An interlayer exciton above a metal gate

The carriers' planes are d = 2 apart, and the nearer is 5 from the gate, so v = 1/√(r² + 4) − 1/√(r² + 144). In excitonic units the relative motion in the continuum plane has H = −½∇² + V, with V = −v. Enclose E, the lowest level with angular momentum m = 1.

Bounds are rounded outwards (lower ones down, upper ones up), and coefficients so as to raise the parabola. Gaps and percentages come from the printed numbers.

On radial functions, with measure r dr, H = −½(d²/dr² + (1/r)d/dr) + 0.5/r² + V. Near 0, v ≈ 5/12, and far out v ≈ 70/r³. Since V ≥ −1/r, the Coulomb level with no nodes, n = 3/2, gives E ≥ −1²/(2·1.5²) = −2/9. V is concave in r², so it lies below the parabola −0.1751 + 0.002668r² that touches at r = 5.2. Its frequency is ω = √0.005336, so E ≤ −0.1751 + 2ω ≤ −0.029.

The positive function ψ = r (r + 0.27)^(0.1026) exp(−0.391r) has
  Hψ/ψ = V − 0.0764405 + 0.0165/r + 0.6101166/(r + 0.27) + 0.04603662/(r + 0.27)².
Interval arithmetic shows that this exceeds −0.0768 everywhere, so by Barta's theorem E does too.
Some values, each from the unrounded v:
r | r·v | V | parabola | Hψ/ψ
0.2 | 0.0828 | −0.414 | −0.175 | 1.10
0.5 | 0.201 | −0.402 | −0.174 | 0.425
1 | 0.364 | −0.364 | −0.172 | 0.0848
3 | 0.590 | −0.197 | −0.151 | −0.0766
4 | 0.578 | −0.145 | −0.132 | −0.0715
5 | 0.544 | −0.109 | −0.108 | −0.0645
8 | 0.415 | −0.0519 | −0.00435 | −0.0519
10 | 0.340 | −0.0340 | 0.0917 | −0.0490
30 | 0.0693 | −0.00231 | 2.23 | −0.0580

Temple's E ≥ ⟨H⟩ − variance/(ρ − ⟨H⟩) needs a floor ρ under all but one level of m = 1. Counting nodes in a staircase below V gives ρ = −0.0049. The trial φ = r (1 + 0.53r)exp(−0.53r) has Hφ = r (0.5618 − 0.0744385r)exp(−0.53r) + Vφ, so ⟨H⟩ ≈ 0.070225 − 0.130591 = −0.060366, the first term being kinetic, with variance 2.98e-5. Subtracting 2.98e-5/0.0555 gives E ≥ −0.06091.

Lehmann's and Ritz's bounds from r (1 + αr)exp(−αr), with a geometric sequence of α chosen afresh in each row. The moments (uncertified) are Ritz's, and the variance is that of the mixture with the highest Temple bound. Gaps are relative to the binding at the best upper bound.
functions | first α | ratio | ⟨r⟩ | ⟨v⟩ | variance | lower | upper | gap/binding | seconds, given the α
1 | 0.53 | – | 5.09 | 0.131 | 3.0e-5 | −0.06091 | −0.06036 | 0.0091 | 0.005
2 | 0.54 | 3 | 5.00 | 0.133 | 1.2e-5 | −0.06061 | −0.06038 | 0.0038 | 0.008
3 | 0.46 | 1.5 | 5.06 | 0.133 | 1.2e-6 | −0.060475 | −0.060455 | 3.3e-4 | 0.008
5 | 0.4 | 1.3 | 5.06 | 0.133 | 8.0e-8 | −0.06045658 | −0.06045588 | 1.2e-5 | 0.01
8 | 0.4 | 1.3 | 5.06 | 0.133 | 9.2e-10 | −0.0604559432 | −0.0604559389 | 7.1e-8 | 0.01

So −0.0604559432 ≤ E ≤ −0.0604559389. Half of the variance comes from r < 2.3 with one function, and from r < 15 with 8. Relative to the binding energy, the earlier lower bounds fall short of the best upper one by 268% (Coulomb) and 27% (Barta).

Some low levels:
m, level | lower | upper
0, 1 | −0.188284 | −0.188283
1, 1 | −0.060456 | −0.060455
0, 2 | −0.026580 | −0.026578
2, 1 | −0.005531 | −0.005530
1, 2 | −0.004403 | −0.004402
0, 3 | −0.001240 | −0.001239
So 2p lies at least 0.0338 below 2s, with which 1/r makes it degenerate. The first two s levels' upper bounds give binding energies in the ratio 7.1, against 9 for 1/r.